Critical couplings of the finite-range well ln²(r)/r in two dimensions, from Birman–Schwinger traces

In the continuum in two dimensions, H = −∇² − g v(r) (ħ = 1, mass ½), with v(r) = ln²(r)/r for r < 1 and v = 0 beyond. Bound states with |m| = 1 appear at couplings g₁ < g₂ < …. Bound the first two from the sums Tₙ = Σⱼ gⱼ⁻ⁿ, then repeat for |m| = 2 and for |m| = 3.

Bounds are rounded outwards (lower ones down, upper ones up). Percentages come from the printed numbers.

At zero energy the radial function is r f, with f″ + 3f′/r = −g v f and f(0) = 1. It joins 1/r at r = 1 when the Jost function D(g) = f(1) + f′(1)/2 vanishes. In f = Σ(−g)ⁿfₙ, with f₀ = 1, the step from v fₙ to fₙ₊₁ turns r^p into r^(p+2)/((p + 2)(p + 4)). Logarithms follow by differentiating in p. With D = Σ(−g)ⁿdₙ, so that dₙ₊₁ = ∫₀¹ r v fₙ dr/2:

v f₀ = ln²(r)/r
f₁ = 26r/27 − 8r ln(r)/9 + r ln²(r)/3
d₁ = 1
v f₁ = 26 ln²(r)/27 − 8 ln³(r)/9 + ln⁴(r)/3
f₂ = 2645r²/6912 − 407r² ln(r)/576 + 509r² ln²(r)/864 − 17r² ln³(r)/72 + r² ln⁴(r)/24
d₂ = 13/108 + 1/6 + 1/8 = 89/216 ≈ 0.4120370
d₃ = 1985/20736, d₄ ≈ 0.01440321, d₅ ≈ 0.001522218, d₆ ≈ 0.0001193180

Decimals are shown rounded, and later steps use unrounded values. D is the determinant Π(1 − g/gⱼ) of a positive kernel, so T₁ = d₁, T₂ = d₁T₁ − 2d₂, and so on by Newton's identities:

T₂ = 1 − 89/108 = 19/108 ≈ 0.1759259
T₃ = 19/108 − 89/216 + 1985/6912 = 353/6912 ≈ 0.05107060
T₄ = 353/6912 − 1691/23328 + 1985/20736 − 597330109/10368000000 ≈ 0.01669698
T₅ ≈ 0.005702781, T₆ ≈ 0.001984264

Positivity means Tₙ^(−1/n) < g₁ < Tₙ₋₁/Tₙ. By Bonferroni's inequalities, the first zero of D cut off at order n is a lower bound for odd n and an upper one for even n. A validated node count gives 2.82803 < g₁ < 2.82804, and brackets give each printed bound's relative error, from the middle of that interval.

n | Tₙ^(−1/n) | Tₙ₋₁/Tₙ | zero at order n
1 | 1.00 (65%) | none | 1.00 (65%)
2 | 2.38 (16%) | 5.69 (101%) | none
3 | 2.69 (4.9%) | 3.45 (22%) | 1.74 (38%)
4 | 2.781 (1.7%) | 3.06 (8.2%) | none
5 | 2.810 (0.64%) | 2.928 (3.5%) | 2.45 (13%)
6 | 2.8209 (0.25%) | 2.875 (1.7%) | none

Four traces also define a 2×2 Ritz problem, (T₁ − gT₂)(T₃ − gT₄) = (T₂ − gT₃)², or g² − 23.42567g + 61.11506 = 0. Its roots G₁ ≈ 2.99071 and G₂ ≈ 20.435 give g₁ ≤ 3.00, 1.3 times closer than T₃/T₄, and g₂ ≤ 20.5. Taking G₂⁻⁴ ≈ 5.73×10⁻⁶ out of T₄ raises that trace's bound from 2.78189 to g₁ ≥ 2.78213, which removes 0.52% of its error. Taking G₁⁻³ ≈ 0.037383 out of T₃ gives g₂ ≥ 4.18, which is 27% below the node count's g₂ ≈ 5.7299.

For |m| = 2, the divisor is (p + 2)(p + 6) and D = f(1) + f′(1)/4:
v f₀ = ln²(r)/r
f₁ = 62r/125 − 12r ln(r)/25 + r ln²(r)/5
d₁ = 1/2 = 0.5
v f₁ = 62 ln²(r)/125 − 12 ln³(r)/25 + ln⁴(r)/5
f₂ = 9043r²/81000 − 1457r² ln(r)/6750 + 871r² ln²(r)/4500 − 19r² ln³(r)/225 + r² ln⁴(r)/60
d₂ = 31/1000 + 9/200 + 3/80 = 227/2000 = 0.1135
d₃ = 22877/1458000, d₄ ≈ 0.001494529
T₂ = 1/4 − 227/1000 = 23/1000 = 0.023
T₃ = 23/2000 − 227/4000 + 22877/486000 = 1771/972000 ≈ 0.001822016
T₄ ≈ 0.0009110082 − 0.0026105000 + 0.0078453361 − 0.0059781143 ≈ 0.0001677300
Then g² − 77.98338g + 709.9923 = 0, so 8.78 ≤ g₁ ≤ 10.53 and, from T₄, 10.3 ≤ g₂ ≤ 67.5.

For |m| = 3, the divisor is (p + 2)(p + 8) and D = f(1) + f′(1)/6:
v f₀ = ln²(r)/r
f₁ = 114r/343 − 16r ln(r)/49 + r ln²(r)/7
d₁ = 1/3 ≈ 0.3333333
v f₁ = 114 ln²(r)/343 − 16 ln³(r)/49 + ln⁴(r)/7
f₂ = 20793r²/401408 − 35727r² ln(r)/351232 + 8271r² ln²(r)/87808 − 67r² ln³(r)/1568 + r² ln⁴(r)/112
d₂ = 19/1372 + 1/49 + 1/56 = 143/2744 ≈ 0.05211370
d₃ ≈ 0.005108008, d₄ ≈ 0.0003539911
T₂ = 1/9 − 143/1372 = 85/12348 ≈ 0.006883706
T₃ = 85/37044 − 143/8232 + 10463167/682795008 = 168895/682795008 ≈ 0.0002473583
T₄ ≈ 0.00008245276 − 0.00035873540 + 0.00170266932 − 0.00141596438 ≈ 0.00001042230
Then g² − 167.7750g + 3321.419 = 0, so 17.6 ≤ g₁ ≤ 23.0 and, from T₄, 19.5 ≤ g₂ ≤ 145.

In these two cases node counts give g₁ ≈ 9.3118 and 19.478, and g₂ ≈ 14.078 and 26.097, so g₂/g₁ goes from 2.03 to 1.51 and 1.34. Bargmann's 1/T₁ now falls short of g₁ by 79% and 85%, and T₂^(−1/2) by 29% and 38%. These intervals don't order the second |m| = 1 level and the first |m| = 3 level, which the node count puts at g ≈ 5.7299 and 19.478.